A one-dimensional cluster A₂B₂C with contact forces

The real line holds two bosons A of mass 1, two bosons B of mass 2 and one particle C of mass 2. H = Σpᵢ²/2mᵢ + Σgᵢⱼδ(xᵢ − xⱼ) over ten pairs (ħ = 1), where g(AA) = −1, g(AB) = −4, g(AC) = 1, g(BB) = −1 and g(BC) = −1. Is A₂B₂C stable, and where is the bottom E of its spectrum?

Decimal bounds are rounded outwards (lower ones down, upper ones up). Percentages come from the printed bounds.

A pair of reduced mass μ has the cusp exp(−κ|x|), with κ = −μg: κ(AA) = 1 × 1/2 = 1/2, κ(AB) = 4 × 2/3 = 8/3, κ(AC) = −1 × 2/3 = −2/3, κ(BB) = 1 × 1 = 1 and κ(BC) = 1 × 1 = 1. So A₂ is bound at −½ × 1/2 × 1 = −1/4, AB is bound at −½ × 8/3 × 4 = −16/3, B₂ is bound at −½ × 1 × 1 = −1/2 and BC is bound at −½ × 1 × 1 = −1/2.

Hall–Post: the internal kinetic energy is the sum of the pairs' relative ones with weights (mᵢ + mⱼ)/8, and each weight divides that pair's energy. Dropping the AC repulsion leaves E ≥ −(1/4)/(1/4) − 4 × (16/3)/(3/8) − (1/2)/(1/2) − 2 × (1/2)/(1/2) = −548/9 ≥ −60.8889.

Barta: E is at least the least Hψ/ψ of any positive ψ. The product ψ of the ten cusps cancels every δ, and decays in each gap at the rate a = Σκ of the pairs spanning it. With vᵢ = −∂ᵢ ln ψ/mᵢ, the 16 orderings up to reflection have
ordering | a | v | Hψ/ψ = −Σ½mv² | probability, rounded to sum to 1
AABBC | 31/6, 28/3, 6, 2/3 | −31/6, −25/6, 5/3, 8/3, 1/3 | −1153/36 | 0.1575
AABCB | 31/6, 28/3, 6, 22/3 | −31/6, −25/6, 5/3, −2/3, 11/3 | −1393/36 | 0.0143
AACBB | 31/6, 28/3, 38/3, 22/3 | −31/6, −25/6, −5/3, 8/3, 11/3 | −1633/36 | 0.0068
ABABC | 31/6, 43/6, 6, 2/3 | −31/6, −1, 7/6, 8/3, 1/3 | −89/4 | 0.2051
ABACB | 31/6, 43/6, 6, 22/3 | −31/6, −1, 7/6, −2/3, 11/3 | −347/12 | 0.0187
ABBAC | 31/6, 43/6, 43/6, 2/3 | −31/6, −1, 0, 13/2, 1/3 | −427/12 | 0.1717
ABBCA | 31/6, 43/6, 43/6, 31/6 | −31/6, −1, 0, 1, 31/6 | −1033/36 | 0.0222
ABCAB | 31/6, 43/6, 43/6, 22/3 | −31/6, −1, 0, −1/6, 11/3 | −1001/36 | 0.0156
ABCBA | 31/6, 43/6, 43/6, 31/6 | −31/6, −1, 0, 1, 31/6 | −1033/36 | 0.0111
ACABB | 31/6, 43/6, 38/3, 22/3 | −31/6, −1, −11/2, 8/3, 11/3 | −1801/36 | 0.0088
ACBAB | 31/6, 43/6, 43/6, 22/3 | −31/6, −1, 0, −1/6, 11/3 | −1001/36 | 0.0156
BAABC | 22/3, 43/6, 6, 2/3 | −11/3, 1/6, 7/6, 8/3, 1/3 | −769/36 | 0.1445
BAACB | 22/3, 43/6, 6, 22/3 | −11/3, 1/6, 7/6, −2/3, 11/3 | −1009/36 | 0.0131
BABAC | 22/3, 43/6, 43/6, 2/3 | −11/3, 1/6, 0, 13/2, 1/3 | −1249/36 | 0.1210
BACAB | 22/3, 43/6, 43/6, 22/3 | −11/3, 1/6, 0, −1/6, 11/3 | −323/12 | 0.0055
BBAAC | 22/3, 38/3, 43/6, 2/3 | −11/3, −8/3, 11/2, 13/2, 1/3 | −683/12 | 0.0685
The least value, in BBAAC, proves E ≥ −683/12 ≥ −56.9167. The probabilities go as 1/Πa, halved for ABCBA and BACAB with no separate mirror image, and averaging with their unrounded values gives E ≤ −31.0812.

The v need not be a gradient. Squaring ∂ᵢ + mᵢvᵢ proves E ≥ −max Σ½mv² whenever the separation speeds of two neighbours, before and after their exchange, add up to at least −2g: 2 for AA, 8 for AB, −2 for AC, 2 for BB and 2 for BC. The optimum rounds to this, with v reversed and negated in mirror images.
ordering | v | Σ½mv²
AABBC | −5.22, −4.22, 1.65, 2.65, 0.41 | 32.4415
AABCB | −4.67, −3.67, 1.37, −0.72, 3.52 | 32.4246
AACBB | −4.14, −3.14, −1.84, 2.25, 3.25 | 32.5102
ABABC | −5.92, −1.41, 0.72, 3.54, 0.49 | 32.5422
ABACB | −5.11, −1.1, 1.86, −1.16, 3.89 | 32.47355
ABBAC | −5.69, −0.57, 0.43, 5.61, 0.18 | 32.4663
ABBCA | −6.02, −0.9, 0.1, 1.39, 4.82 | 32.4885
ABCAB | −5.68, −1.1, −0.28, 0.74, 3.84 | 32.439
ABCBA | −5.61, −0.71, 0, 0.71, 5.61 | 32.4803
ACABB | −3.96, −1.06, −4.36, 2.1, 3.1 | 32.4892
ACBAB | −5.11, −1.6, −0.42, 1.12, 4 | 32.41965
BAABC | −4.16, −0.67, 0.33, 3.82, 0.49 | 32.417
BAACB | −3.66, 0.33, 1.33, −1.26, 4.07 | 32.487
BABAC | −3.79, −0.91, 1.19, 5.7, 0.19 | 32.47535
BACAB | −4.01, −0.59, 0, 0.59, 4.01 | 32.5083
BBAAC | −2.85, −1.85, 4.05, 5.05, 0.15 | 32.52
In ABBAC, for instance, AB has 5.12 + 2.88 = 8 with BABAC, BB has 2 × 1 = 2, BA has 5.18 + 2.82 = 8 with ABABC and AC has −5.43 + 3.43 = −2 with ABBCA. Hence E ≥ −32.5422.

For an upper bound, let the rate in a gap depend freely on the two groups that it separates: a = 5.6 for A–AB₂C, 6.9 for B–A₂BC, 0.01 for C–A₂B₂, 10 for A₂–B₂C, 7.5 for AB–ABC, 5.7 for AC–AB₂, 10 for B₂–A₂C and 6.8 for BC–A₂B.
ordering | probability, rounded to sum to 1 | v | Σ½mv² | contacts Σga
AABBC | 0.1373 | −5.6, −4.4, 1.6, 3.395, 0.005 | 39.45 | −5.6 − 40 − 6.8 − 0.01 = −52.41
AABCB | 0.0002 | −5.6, −4.4, 1.6, −0.05, 3.45 | 39.83 | −5.6 − 40 − 6.8 − 6.9 = −59.3
AACBB | 0.0001 | −5.6, −4.4, 0, 1.55, 3.45 | 39.67 | −5.6 + 10 − 10 − 6.9 = −12.5
ABABC | 0.1831 | −5.6, −0.95, 0.7, 3.395, 0.005 | 28.35 | −22.4 − 30 − 27.2 − 0.01 = −79.61
ABACB | 0.0003 | −5.6, −0.95, 0.7, −0.05, 3.45 | 28.73 | −22.4 − 30 + 6.8 − 6.9 = −52.5
ABBAC | 0.2185 | −5.6, −0.95, 0.9, 5.69, 0.005 | 33.58 | −22.4 − 7.5 − 22.8 + 0.01 = −52.69
ABBCA | 0.0004 | −5.6, −0.95, 0.9, 0.05, 5.6 | 33.08 | −22.4 − 7.5 − 5.7 + 5.6 = −30
ABCAB | 0.0002 | −5.6, −0.95, 0, 0.6, 3.45 | 28.67 | −22.4 − 7.5 + 7.5 − 27.6 = −50
ABCBA | 0.0002 | −5.6, −0.95, 0, 0.95, 5.6 | 33.17 | −22.4 − 7.5 − 7.5 − 22.4 = −59.8
ACABB | 0.0002 | −5.6, −0.05, −4.3, 1.55, 3.45 | 39.23 | 5.6 + 5.7 − 40 − 6.9 = −35.6
ACBAB | 0.0003 | −5.6, −0.05, −0.9, 0.6, 3.45 | 28.58 | 5.6 − 5.7 − 30 − 27.6 = −57.7
BAABC | 0.1486 | −3.45, −0.6, 0.7, 3.395, 0.005 | 23.85 | −27.6 − 7.5 − 27.2 − 0.01 = −62.31
BAACB | 0.0002 | −3.45, −0.6, 0.7, −0.05, 3.45 | 24.23 | −27.6 − 7.5 + 6.8 − 6.9 = −35.2
BABAC | 0.1773 | −3.45, −0.6, 0.9, 5.69, 0.005 | 29.08 | −27.6 − 30 − 22.8 + 0.01 = −80.39
BACAB | 0.0001 | −3.45, −0.6, 0, 0.6, 3.45 | 24.17 | −27.6 + 7.5 + 7.5 − 27.6 = −40.2
BBAAC | 0.1330 | −3.45, −1.55, 4.3, 5.69, 0.005 | 39.74 | −6.9 − 40 − 5.7 + 0.01 = −52.59
The unrounded entries give E ≤ −31.8874, and sums of 3, 8 and 24 such functions, with identical particles told apart and then symmetrized, give −31.9646, −32.0438 and −32.0555 (2.8 s).

Against E ≤ −32.0555, relative gaps are 90% for Hall–Post, 78% for Barta and 1.3% for the unrounded v, whose bound is −32.4777 (40 ms). Dropping the AC repulsion lowers that to −34.535.

The same bound on the fragments gives thresholds of at least −32.3269 for C + A₂B₂, at least −14.9842 for A + AB₂C, at least −14.1450 for AC + AB₂, at least −13.0429 for BC + A₂B, at least −12.5429 for B + A₂BC, at least −10.7545 for AB + ABC, −9/4 for A₂ + B₂C and at least −0.7500 for B₂ + A₂C. The upper bound is not below the value for C + A₂B₂, so stability is left open.